Delsarte–Yudin bounds for 71 particles on the sphere S³ with the Yukawa repulsion exp(−2r)/r

N = 71 classical particles lie on the unit sphere in ℝ⁴, and r is the chord between two. The energy E sums exp(−2r)/r over all 2485 pairs, and E₀ is its minimum.

Bounds are rounded outwards (lower ones down, upper ones up). Gaps come from the printed bounds, and shares of the gap are rounded so that they add up.

Write exp(−2r)/r as f(t), with t = x·y = 1 − r²/2. The zonal polynomials of S³ are P₁ = t, P₂ = (4t² − 1)/3, P₃ = 2t³ − t, P₄ = (16t⁴ − 12t² + 1)/5, P₅ = (16t⁵ − 16t³ + 3t)/3, P₆ = (64t⁶ − 80t⁴ + 24t² − 1)/7, … By the addition theorem, each structure factor S_k = 1 + (2/71) Σ_pairs P_k(t) is a sum of squares. For h = Σ c_k P_k,
E = 2520.5 c₀ − 35.5 h(1) + Σ_pairs (f − h) + 35.5 Σ_(k≥1) c_k S_k,
so E₀ ≥ 2520.5 c₀ − 35.5 h(1) if h ≤ f and c₁, c₂, … ≥ 0.

Where should h touch f? The uniform moments are ⟨t^j⟩ = 0, 1/4, 0, 1/8, 0, 5/64, 0, 7/128, 0, … If S₁ to S_m vanished, a particle's 70 partners would have Σ t^j = 71⟨t^j⟩ − 1 = −1, 67/4, −1, 63/8, −1, 291/64, −1, 369/128, −1, … up to j = m. Rule m, the Gauss or Radau quadrature for these sums, puts w partners at each root t of a polynomial. As f's derivatives are nonnegative, its Hermite interpolant there is an h ≤ f. Each has c_k ≥ 0, and proves E₀ ≥ 35.5 Σ w f. The last column is the rule's own 1 + Σ w P_(m+1)(t), which no real configuration can make negative. All entries are calculated from the unrounded t and w.
m | polynomial | t (w) | f(t) | lower bound | S_(m+1)
1 | 70t + 1 | −0.014 (70) | 0.04067 | 101 | −22
2 | (t + 1)(92t − 21) | −1 (13.82), 0.228 (56.18) | 0.009158, 0.06709 | 138.2 | −24
3 | 88t² + 4t − 21 | −0.512 (34.4), 0.466 (35.6) | 0.01776, 0.1226 | 176.6 | −12
4 | (t + 1)(126t² − 34t − 21) | −1 (4.85), −0.295 (38.32), 0.565 (26.83) | 0.009158, 0.02486, 0.1659 | 193.4 | −13
5 | 114t³ + 12t² − 53t − 2 | −0.718 (16.79), −0.038 (34.23), 0.651 (18.98) | 0.01323, 0.03893, 0.2248 | 206.6 | −7.3
6 | (t + 1)(816t³ − 186t² − 306t + 31) | −1 (2.19), −0.561 (22.07), 0.098 (30.41), 0.691 (15.33) | 0.009158, 0.01652, 0.05073, 0.2641 | 212.14 | −6.7
7 | 656t⁴ + 160t³ − 432t² − 60t + 31 | −0.824 (8.73), −0.361 (23.44), 0.221 (25.22), 0.720 (12.61) | 0.01148, 0.02237, 0.06595, 0.2995 | 215.33 | −3.1
8 | (t + 1)(2480t⁴ − 32t³ − 1488t² + 12t + 93) | −1 (1.03), −0.725 (11.94), −0.262 (22.75), 0.271 (22.58), 0.730 (11.7) | 0.009158, 0.01311, 0.02625, 0.07393, 0.3124 | 216.130 | −0.27
9 | 256t⁵ + 240t⁴ − 160t³ − 144t² + 12t + 9 | −0.975 (1.41), −0.711 (11.99), −0.254 (22.53), 0.273 (22.41), 0.730 (11.66) | 0.009446, 0.01337, 0.02658, 0.07439, 0.3130 | 216.156 | 8.1
At m = 10, the rule has a root outside (−1, 1). Rule 9 has S₁₁ = 1.7, S₁₂ = −3.6, S₁₃ = 0.74, S₁₄ = 0.96, S₁₅ = 0.92.

For an explicit h of degree 5, round the nodes to −0.7, −0.7, −0.05, −0.05, 0.65, 0.65 (doubled where h is tangent). Calculated unrounded and shown to 4 decimals, f's divided differences are
order 0: 0.0136, 0.0136, 0.038, 0.038, 0.2243, 0.2243
order 1: 0.0187, 0.0376, 0.0706, 0.266, 0.8564
order 2: 0.0291, 0.0507, 0.2792, 0.8434
order 3: 0.0333, 0.1692, 0.8061
order 4: 0.1007, 0.4718
order 5: 0.2748
h = 0.0136 + 0.0187(t + 0.7) + 0.0291(t + 0.7)² + 0.0333(t + 0.7)²(t + 0.05) + 0.1007(t + 0.7)²(t + 0.05)² + 0.2748(t + 0.7)²(t + 0.05)²(t − 0.65)
= 0.0417 + 0.0743t + 0.0425t² + 0.0902t³ + 0.3343t⁴ + 0.2748t⁵
= 0.0941 + 0.2053 P₁ + 0.2199 P₂ + 0.1825 P₃ + 0.1045 P₄ + 0.0515 P₅.
Here f − h = (t + 0.7)²(t + 0.05)²(t − 0.65)² f⁽⁶⁾(ξ)/720 ≥ 0, h(1) = 0.8578 and E₀ ≥ 206.

Rule 9 violates S₁₂ ≥ 0. Linear programs go further, with h ≤ f proved in interval arithmetic.
degree | k > 9 held at S_k ≈ 0 | nearest shells t (w) with w ≥ 0.01, uncertified | lower bound | next S_k ≤ −0.002 (k ≤ 28) | seconds
12 | 12 | −0.164 (14.58), 0.285 (21.3), 0.731 (11.53) | 216.231 | S₁₃ = −1.8 | 0.1
13 | 11, 12, 13 | −0.031 (8.64), 0.299 (19.7), 0.732 (11.43) | 216.275 | S₁₄ = −1.1 | 0.07
14 | 11, 12, 13, 14 | 0.048 (8.59), 0.312 (17.89), 0.733 (11.35) | 216.309 | S₁₅ = −0.74 | 0.06
15 | 11, 12, 13, 14, 15 | 0.094 (8.98), 0.321 (16.48), 0.733 (11.31) | 216.323 | S₁₉ = −1.1 | 0.07
28 | 11, 12, 13, 14, 15, 19, 23, 24 | 0.123 (8.89), 0.325 (15.61), 0.733 (11.3) | 216.326 | – | 0.1

The best of 1000 numerical descents has, numerically, 71 inequivalent sites, with t from −1 to 0.783. Its verified energy gives 216.326 ≤ E₀ ≤ 216.976. Random positions average 308.69, so the correlation energy (the amount that the upper bound saves) is 91.71. Relative to the correlation energy, the gap is 126% at degree 1, 86% at 2, 44% at 3, 26% at 4, 11% at 5, 5.3% at 6, 1.8% at 7, 0.92% at 8, 0.89% at 9, 0.81% at 12, 0.76% at 13, 0.73% at 14, 0.71% at 15 and 0.71% at 28.

Of the remaining gap of 0.650, Σ (f − h) supplies 51.0% (all shares are uncertified, and from unrounded values). Here the trial's pairs are assigned to the relaxed optimum's nearest shell in t, for the first 7 of 9:
r | partners, relaxed | partners, trial | share of gap
0.731 | 11.3 | 11.49 | 44.5%
1.162 | 15.6 | 14.82 | 4.4%
1.324 | 8.89 | 10.06 | 0.1%
1.533 | 5.47 | 5.89 | under 0.1%
1.612 | 12.3 | 8.34 | under 0.1%
1.664 | 4.08 | 6.93 | under 0.1%
1.808 | 2.79 | 4.39 | under 0.1%
The S_k supply 49.0%, with 19.5% from those that the next table leaves out. Forbidding P_k at degree 28 adds the last column to the relative gap. A 0 means zero within the solvers' tolerance.
k | c_k | relaxed S_k | trial S_k | share of gap | loss
1 | 0.233 | 0 | 6.0×10⁻⁷ | under 0.1% | 191%
2 | 0.275 | 0 | 0.00035 | 0.5% | 112%
7 | 0.0313 | 0 | 0.018 | 3.1% | 3.9%
8 | 0.00873 | 0 | 0.14 | 6.9% | 0.57%
9 | 0 | 0.81 | 2.1 | 0% | 0
10 | 0 | 6.9 | 4.1 | 0% | 0
11 | 0.00233 | 0 | 0.76 | 9.7% | 0.025%
12 | 0.00414 | 0 | 0.41 | 9.3% | 0.12%

No slack term can exceed the gap, so a ground state has every r ≥ 0.32 (by interval bounds on the last f − h; the trial's least is 0.658) and S₁ ≤ 0.650/(35.5c₁) ≤ 0.079, or |Σx| ≤ 2.4.